Quantum bond vibrations in a C₁₉H₁₅⁺ skeleton with two six-membered rings and one seven-membered ring

In a Su–Schrieffer–Heeger model without Coulomb terms, 18 π electrons in all, each of spin ½, move on 19 carbon atoms, bonded along 1–2–3–4–5–6–7–8–9–10–11–12–13–3, 4–14–15–16–17–18–19–14, 5–10. The one-electron matrix h has −t on each of the 21 bonds, and each t is the coordinate of its own untruncated oscillator, with the potential (t − 1)²/κ and the quantum ω. In units of an unstrained bond's hopping, κ = 1 and ω = 0.05. Enclose the ground energy E, counted from the free oscillators' zero-point energy.

Bounds are rounded outwards (lower ones down, upper ones up), and both terms of a bond's energy are rounded so as to lower it. The tables' gaps come from the printed numbers.

At t = 1, det(x + h) = (x − 1)³(x + 1)³(x¹³ − 18x¹¹ + 125x⁹ − 421x⁷ − 2x⁶ + 702x⁵ + 14x⁴ − 511x³ − 28x² + 96x + 16). The occupied Hückel levels are −2.439, −2.064, −1.854, −1.529, −1.314, −1.000, −1.000, −1.000, −0.592, which give −25.584. A Lewis structure that doubles 2–3, 4–5, 6–7, 8–9, 10–11, 12–13, 14–19, 15–16, 17–18, at t = 2, gives E ≤ −9·3 = −27.

At any geometry the electrons' energy is at least −tr|X| − μ, with X = h − μ, and tr|X| ≤ tr(A + XA⁻¹X)/2 for every matrix A > 0. That is quadratic in the t's, so H lies above a set of softened harmonic oscillators. For μ = 0 and a diagonal A, each atom adds −A/2. A bond gains −ct², with c the mean of 1/A on its two atoms, and its ground energy is −c/(1 − κc) + (ω/2)(√(1 − κc) − 1).
A = 2.5, as in McClelland's bound, gives E ≥ −19·1.25 − 21(0.6667 + 0.0057) = −37.8704. Better, take A = 1.9 on the one atom with one bond, 2.4 on the 13 atoms with two bonds and 2.8 on the five atoms with three bonds:
one bond of type 1–2: c = 215/456, 1 − κc = 241/456, energy −0.8922 − 0.0069
nine bonds of type 2–2: c = 5/12, 1 − κc = 7/12, energy −0.7143 − 0.006
seven bonds of type 2–3: c = 65/168, 1 − κc = 103/168, energy −0.6311 − 0.0055
four bonds of type 3–3: c = 5/14, 1 − κc = 9/14, energy −0.5556 − 0.005
So E ≥ −(1·1.9 + 13·2.4 + 5·2.8)/2 − 1·0.8991 − 9·0.7203 − 7·0.6366 − 4·0.5606 = −37.6304.

From above, relaxing the bonds to t = 1 + κp, with p the bond order, moves the levels to −3.79, −3.35, −2.98, −2.48, −2.13, −1.71, −1.68, −1.62, −1.13, at an elastic cost of 8.107. From the unrounded levels, that determinant gives E ≤ −33.647, and mixing in states with one phonon and one electron–hole pair gives E ≤ −33.690 (50 ms). The unrounded levels' HOMO–LUMO gap goes from 0.784 to 1.475. The tables give upper minus lower bound relative to the upper bound's gain over Hückel, here 8.106. The choice A = |X|, with μ at the Fermi level, makes the inequality exact at one geometry. At the relaxed one its diagonal is 1.83, 2.27, 2.41, 2.29, 2.43, 2.16, 2.19, 2.20, 2.15, 2.46, 2.06, 2.19, 2.07, 2.48, 2.15, 2.23, 2.18, 2.23, 2.15. The first two rows are worked above, and each later bound is a separate certificate with a full matrix A.
A | E ≥ | gap
a number | −37.8704 | 52%
by number of bonds | −37.6304 | 49%
|X| with every t ≈ 1.61 | −34.516 | 10%
|X| at the relaxed geometry | −33.835 | 1.8%
optimized (0.1 s) | −33.833 | 1.8%

At the relaxed geometry the comparison potential touches the true one and is convex, so for classical nuclei that geometry is the global minimum (to 10⁻⁶ in energy). The optimized A leaves frequencies of 0.45 to 0.79 times ω. Against the determinant it loses 0.186, 0.95% of that in the potential's minimum and 99.05% in zero-point energy, while the phonon admixture gains 0.043. Uncertified:
bonds | Hückel p | relaxed t | mean t in the lower bound
1–2 | 0.90 | 1.94 | 1.93
2–3 | 0.43 | 1.34 | 1.34
3–4 | 0.55 | 1.59 | 1.58
3–13 | 0.59 | 1.62 | 1.61
4–5 | 0.51 | 1.52 | 1.52
4–14 | 0.42 | 1.37 | 1.37
5–6 | 0.57 | 1.54 | 1.54
5–10 | 0.50 | 1.51 | 1.51
6–7, 8–9 | 0.71 | 1.75 | 1.74
7–8 | 0.61 | 1.55 | 1.56
9–10 | 0.56 | 1.53 | 1.54
10–11 | 0.54 | 1.54 | 1.54
11–12 | 0.67 | 1.69 | 1.69
12–13 | 0.64 | 1.62 | 1.62
14–15, 14–19 | 0.60 | 1.62 | 1.61
15–16, 18–19 | 0.68 | 1.68 | 1.68
16–17, 17–18 | 0.66 | 1.66 | 1.65

one change | range of relaxed t | E ≥, relaxed A | E ≥, optimized A | E ≤ | gap
ω = 0.03 | as above | −33.761 | −33.760 | −33.673 | 1.1%
ω = 0.3 | as above | −34.769 | −34.713 | −33.875 | 10%
ω = 0.5 | as above | −35.516 | −35.377 | −33.997 | 16%
ω = 1 | as above | −37.384 | −36.930 | −34.244 | 31%
κ = 0.1 | 1.04 to 1.09 | −26.411 | −26.411 | −26.393 | 2.2%
κ = 0.2 | 1.08 to 1.18 | −27.237 | −27.237 | −27.202 | 2.2%
κ = 0.3 | 1.12 to 1.27 | −28.062 | −28.062 | −28.011 | 2.1%
κ = 1.2 | 1.38 to 2.13 | −35.487 | −35.484 | −35.318 | 1.7%
κ = 1.5 | 1.45 to 2.43 | −37.970 | −37.964 | −37.764 | 1.6%